A moment bootstrap for the spinless model with two repulsions on the honeycomb lattice at n = 1/6

Spinless fermions move on an infinite two-dimensional lattice with sites A and B in each cell. Each cell's bonds, with the far end's cell offset in brackets, are of two types:
  α: A–B, B–A(1,0), B–A(0,1), with t = 1, V = 6
  β (farther pairs): A–A(1,0), B–B(1,0), A–A(0,1), B–B(0,1), A–A(1,−1), B–B(1,−1), with t = 0, V = 3
Each site has nine bonds.

  H = Σ_bonds [−t T_ij + V n_i n_j],

with T_ij = c†_i c_j + h.c. and n_i = c†_i c_i. There are n = 1/6 fermions per site, or 1/3 per cell, and e is the ground-state energy per site. Which families of operators raise the lower bound on e most?

Bounds on e are rounded outwards (lower ones down, upper ones up), and a tiny safety margin can shift even round values. Gaps and percentages come from the rounded bounds.

For any operators O_a, the matrix ⟨O_a† O_b⟩ is positive semidefinite. The expectation values (moments) of a ground state averaged over the symmetries of H obey this. So the least energy of all symmetric moments that do, and that have the given density, is a lower bound, which a sum of squares certifies. Sites are named by position, so B10 is site B of cell (1,0). The equation of motion
  [c(A11), H] = −[c(B01) + c(B10) + c(B11)] + 3 [n(A01) + n(A02) + n(A10) + n(A12) + n(A20) + n(A21)] c(A11) + 6 [n(B01) + n(B10) + n(B11)] c(A11)
suggests which O to try.

Positive density matrices on single bonds, kept throughout, give e ≥ −0.5001. At that optimum the amplitudes g = ⟨c†_i c_j⟩ around a site have Σg² = 3 × 0.1667² + 6 × 0.0000² ≈ 0.083, within Pauli's limit ⟨n⟩(1 − ⟨n⟩) = 0.167 × 0.833 ≈ 0.139. Operators are taken from windows: those of radius 0 to 3, counted in bonds, around the site A00 hold 1, 10, 31 and 64 sites. Taking as O every c_i and c†_i in the largest window gives −0.4116. With windows of radius 0, 1, 2 and 3 this bound is −0.5001, −0.4410, −0.4176 and −0.4116.

Upper bounds come from trial states. Uncorrelated sites, filled at random, have energy 0.5. A Hartree–Fock state in a tripled cell (densities that differ by up to 0.62 on equivalent sites) gives e ≤ −0.2532. Separate strips holding 22/27 of the bonds, in matrix-product states of bond dimension 20, give e ≤ −0.1941. A gap is the distance from a lower bound to −0.2532, relative to the energy 0.5 + 0.2532 = 0.7532 gained over the uncorrelated sites.

Each round now tries every remaining family and keeps the best. One-site operators fill the window of radius 2, and the others that of radius 1, which has 24 bonds. Here a pair i, j is a bond; a triple i, j, k is any three connected sites; ñ_i = n_i − ½. Adjoints are included. The 6-site ρ is the density matrix of the sites B00 A01 B01 A10 B10 A11. A ground state also has ⟨[H, O]⟩ = 0, which is tried for number-conserving O of low degree whose equation needs no new moments. Each entry is the rise of the rounded lower bound, in percent of the distance 0.1584 from −0.4116 to the upper bound, and 0 stands for anything under 0.05.
family | new moments at first | round 1 | round 2 | round 3 | round 4 | round 5
{n_i, c†_i c_j} | 108 | 3.3 | 11.8 | kept | kept | kept
c_i c_j | 33 | 0 | 0 | 0.3 | 0.3 | 0.1
ñ_i c_j | 231 | 18.2 | kept | kept | kept | kept
ñ_i ñ_j | 28 | 0 | 0 | 3.3 | kept | kept
c_i c_j c_k | 460 | 0 | 0.3 | 0.3 | 0.1 | 0.3
6-site ρ | 61 | 0 | 2.3 | 2.8 | 1.6 | kept
⟨[H, O]⟩ = 0 | 0 | no equations | 0 | 0.1 | 0.1 | 0.1
Once ñ_i c_j is in, the gain from {n_i, c†_i c_j} grows from 3.3% to 11.8%. Once {n_i, c†_i c_j} is in, the gain from ñ_i ñ_j grows from 0% to 3.3%.

In the ladder each row adds to those above it. The last columns are some uncertified means at one optimum. Sums and limits use their unrounded values.
added | moments | largest matrix | seconds for this solve alone | lower bound | gap | T_ij on α | Σg² | Pauli's limit
bonds only | 5 | 2 | <0.1 | −0.5001 | 33% | 0.333 | 0.083 | 0.139
c_i | 39 | 64 | <0.1 | −0.4116 | 21% | 0.274 | 0.103 | 0.139
ñ_i c_j | 270 | 112 | 0.7 | −0.3827 | 17% | 0.258 | 0.080 | 0.139
{n_i, c†_i c_j} | 359 | 112 | 0.9 | −0.3640 | 15% | 0.251 | 0.078 | 0.139
ñ_i ñ_j | 446 | 112 | 1 | −0.3588 | 14% | 0.248 | 0.076 | 0.139
6-site ρ | 476 | 112 | 1 | −0.3562 | 14% | 0.248 | 0.076 | 0.139
c_i c_j c_k | 790 | 112 | 2 | −0.3558 | 14% | 0.248 | 0.075 | 0.139
all the others at once | 790 | 112 | 2 | −0.3557 | 14% | 0.248 | 0.075 | 0.139

From the bound −0.3558 after round 5, leaving out {n_i, c†_i c_j} costs 0.0230; ñ_i c_j costs 0.0088; c_i costs 0.0080; ñ_i ñ_j costs 0.0035; 6-site ρ costs 0.0029; c_i c_j c_k costs 0.0004.

The gap 0.1025 of the best bound splits among the terms of H by the difference of their uncertified means:
term | coefficient per site | mean in the bound | in the best trial state | part of the gap
T_ij on α bonds | −1.5 | 0.24788 | 0.20726 | 0.061
n_i n_j on α bonds | 9 | 0.00001 | 0.00053 | 0.005
n_i n_j on β bonds | 9 | 0.00178 | 0.00587 | 0.037

Result: −0.3557 ≤ e ≤ −0.2532, a gap of 14%.